Ground-state bootstrap of a star of quartic oscillators

On the whole of ℝ⁴, with ħ = 1, H = ½(p_x² + p_y² + p_z² + p_w²) + V and
  V = (x² + y² + z² + w²) + 0.25(x⁴ + y⁴ + z⁴ + w⁴) + 0.5[(x − w)⁴ + (x − y)⁴ + (x − z)⁴] − 0.5x.
Bound the ground energy E₀ on both sides.

Bounds, including derived ones, are rounded outwards (lower ones down, upper ones up). Widths, growth factors and percentages come from the printed numbers, and keep two significant digits.

Expanded, V = 1.75x⁴ − 2x³y − 2x³z − 2x³w + 3x²y² + 3x²z² + 3x²w² − 2xy³ − 2xz³ − 2xw³ + 0.75y⁴ + 0.75z⁴ + 0.75w⁴ + x² + y² + z² + w² − 0.5x. The ground state is invariant under (z, w) → (w, z) and (y, z) → (z, y). The partial derivatives of V are
  V_x = 7x³ − 6x²y − 6x²z − 6x²w + 6xy² + 6xz² + 6xw² − 2y³ − 2z³ − 2w³ + 2x − 0.5
  V_y = −2x³ + 6x²y − 6xy² + 3y³ + 2y
  V_z = −2x³ + 6x²z − 6xz² + 3z³ + 2z
  V_w = −2x³ + 6x²w − 6xw² + 3w³ + 2w
Stationarity, ⟨[H, O]⟩ = 0, gives
  O = xp_x: ⟨p_x²⟩ = 7⟨x⁴⟩ − 6⟨x³y⟩ − 6⟨x³z⟩ − 6⟨x³w⟩ + 6⟨x²y²⟩ + 6⟨x²z²⟩ + 6⟨x²w²⟩ − 2⟨xy³⟩ − 2⟨xz³⟩ − 2⟨xw³⟩ + 2⟨x²⟩ − 0.5⟨x⟩
  O = yp_y: ⟨p_y²⟩ = −2⟨x³y⟩ + 6⟨x²y²⟩ − 6⟨xy³⟩ + 3⟨y⁴⟩ + 2⟨y²⟩
  O = p_x: 7⟨x³⟩ − 6⟨x²y⟩ − 6⟨x²z⟩ − 6⟨x²w⟩ + 6⟨xy²⟩ + 6⟨xz²⟩ + 6⟨xw²⟩ − 2⟨y³⟩ − 2⟨z³⟩ − 2⟨w³⟩ + 2⟨x⟩ − 0.5 = 0
  O = p_y: −2⟨x³⟩ + 6⟨x²y⟩ − 6⟨xy²⟩ + 3⟨y³⟩ + 2⟨y⟩ = 0
  O = xp_y − yp_x: −2⟨x⁴⟩ − ⟨x³y⟩ + 6⟨x²yz⟩ + 6⟨x²yw⟩ − 3⟨xy³⟩ − 6⟨xyz²⟩ − 6⟨xyw²⟩ + 2⟨y⁴⟩ + 2⟨yz³⟩ + 2⟨yw³⟩ + 0.5⟨y⟩ = 0
  O = xp_z − zp_x: −2⟨x⁴⟩ − ⟨x³z⟩ + 6⟨x²yz⟩ + 6⟨x²zw⟩ − 6⟨xy²z⟩ − 3⟨xz³⟩ − 6⟨xzw²⟩ + 2⟨y³z⟩ + 2⟨z⁴⟩ + 2⟨zw³⟩ + 0.5⟨z⟩ = 0
So E₀ = ⟨ε⟩, with ε = 5.25x⁴ − 6x³y − 6x³z − 6x³w + 9x²y² + 9x²z² + 9x²w² − 6xy³ − 6xz³ − 6xw³ + 2.25y⁴ + 2.25z⁴ + 2.25w⁴ + 2x² + 2y² + 2z² + 2w² − 0.75x.

Every state has ⟨O†O⟩ ≥ 0, and the ground state also has ⟨O†[H, O]⟩ ≥ 0, as O cannot lower its energy. For O = ∂_x + W, with a polynomial W, these are ⟨P⟩ ≥ 0 and ⟨N⟩ ≥ 0, where
  P = xV_x + W² − W_x, N = ½V_xx − 2WV_x + 0.5|∇W|², and likewise in the other variables.

From above:
  O = ∂_x + 3.6x − 0.2y − 0.2z − 0.2w: N₁ = −50.4x⁴ + 46x³y + 46x³z + 46x³w − 45.6x²y² − 4.8x²yz − 4.8x²yw − 45.6x²z² − 4.8x²zw − 45.6x²w² + 16.8xy³ + 2.4xy²z + 2.4xy²w + 2.4xyz² + 2.4xyw² + 16.8xz³ + 2.4xz²w + 2.4xzw² + 16.8xw³ − 0.8y⁴ − 0.8y³z − 0.8y³w − 0.8yz³ − 0.8yw³ − 0.8z⁴ − 0.8z³w − 0.8zw³ − 0.8w⁴ − 3.9x² − 5.2xy − 5.2xz − 5.2xw + 3y² + 3z² + 3w² + 3.6x − 0.2y − 0.2z − 0.2w + 7.54
  O = ∂_y − 0.2x + 2.5y: N₂ = −0.8x⁴ + 12.4x³y − 32.4x²y² + 31.2xy³ − 15y⁴ + 3x² − 5.2xy − 5.5y² + 4.145
  O = ∂_z − 0.2x + 2.5z: N₃ = −0.8x⁴ + 12.4x³z − 32.4x²z² + 31.2xz³ − 15z⁴ + 3x² − 5.2xz − 5.5z² + 4.145
  O = ∂_w − 0.2x + 2.5w: N₄ = −0.8x⁴ + 12.4x³w − 32.4x²w² + 31.2xw³ − 15w⁴ + 3x² − 5.2xw − 5.5w² + 4.145
  −ε − 0.16N₁ − 0.23N₂ − 0.23N₃ − 0.23N₄ − 0.04V_x − 0.02V_y − 0.02V_z − 0.02V_w = 3.366x⁴ − 4.212x³y − 4.212x³z − 4.212x³w + 5.748x²y² + 0.768x²yz + 0.768x²yw + 5.748x²z² + 0.768x²zw + 5.748x²w² − 3.864xy³ − 0.384xy²z − 0.384xy²w − 0.384xyz² − 0.384xyw² − 3.864xz³ − 0.384xz²w − 0.384xzw² − 3.864xw³ + 1.328y⁴ + 0.128y³z + 0.128y³w + 0.128yz³ + 0.128yw³ + 1.328z⁴ + 0.128z³w + 0.128zw³ + 1.328w⁴ − 0.16x³ + 0.12x²y + 0.12x²z + 0.12x²w − 0.12xy² − 0.12xz² − 0.12xw² + 0.02y³ + 0.02z³ + 0.02w³ − 3.446x² + 2.028xy + 2.028xz + 2.028xw − 1.215y² − 1.215z² − 1.215w² + 0.094x − 0.008y − 0.008z − 0.008w − 4.04645
This is −5.04 plus a sum of squares, whose exact Gram matrix has size 15.
Hence E₀ ≤ 5.04.

Give weight 1 to x, y, z and w and weight 2 to each momentum. Both conditions, for all O up to a total weight, and stationarity, for products of two such O, form a semidefinite program in the moments. Its least and greatest ⟨H⟩ bound E₀, and its duals are checked exactly. The width between the bounds is relative to the zero-point energy, E₀ − min V ≈ 3.98.

constraints | free moments | lower | upper | width | seconds
⟨V⟩ with position moments only | 24 | −0.0579 | none | — | 0.04
weight 2, without ⟨O†[H, O]⟩ ≥ 0 | 21 | 3.40 | none | — | 0.06
weight 2 (19 operators) | 32 | 3.40 | 4.77 | 0.34 | 0.1
weight 3 (55 operators) | 107 | 3.9177 | 3.958 | 0.010 | 2
weight 4 (140 operators) | 246 | 3.920510 | 3.92084 | 8.3×10⁻⁵ | 54

Trial states give E₀ ≤ 4.05 (Hartree product) and E₀ ≤ 3.920522 (15 oscillator states a variable). The bootstrap's upper bound passes the first at weight 3.

With constraints left out at weight 3, each bound's distance from the opposite end of the best interval, [3.920510, 3.920522], grows by the factor in brackets:

restriction | lower | upper
momenta appear in no product | 3.9112 (×3.3) | 4.61 (×18)
no O above weight 2 mixes variables | 3.74 (×64) | 4.23 (×8.3)
⟨O†[H, O]⟩ ≥ 0 only to weight 2, stationarity kept | 3.40 (×180) | 4.77 (×23)
⟨O†O⟩ only to weight 2 | 3.40 (×180) | 4.77 (×23)
no O of weight 3 acts on x | 3.68 (×85) | 4.35 (×11)

The same constraints bound other means. The further columns are uncertified.

mean of | certified at weight 3 | a loose optimum at weight 2, without ⟨O†[H, O]⟩ ≥ 0 | Hartree product state
x | [0.0795, 0.0881] | 0.073 | 0.081
y | [0.0329, 0.0368] | 0.036 | 0.037
x² | [0.1964, 0.2008] | 0.23 | 0.17
y² | [0.2410, 0.2454] | 0.28 | 0.23
xy | [0.0402, 0.0423] | 0.033 | 0.0030
zw | [0.0123, 0.0146] | 0.0080 | 0.0014
x⁴ | [0.1135, 0.1203] | 0.18 | 0.083
p_x² | [1.432, 1.457] | 1.15 | 1.54

The covariance of x and y is in [0.0369, 0.0397], so they are correlated. A Gaussian with variances 0.16, 0.22, 0.22 and 0.22, centred at (0.08, 0.04, 0.04, 0.04), gives E₀ ≤ 4.064, above the best upper bound by 3.6% of the zero-point energy. The harmonic approximation min V + ½Σω, with min V ≈ −0.058 and ω ≈ 1.43, 1.50, 1.50, 1.78, gives 3.047, which is provably too low.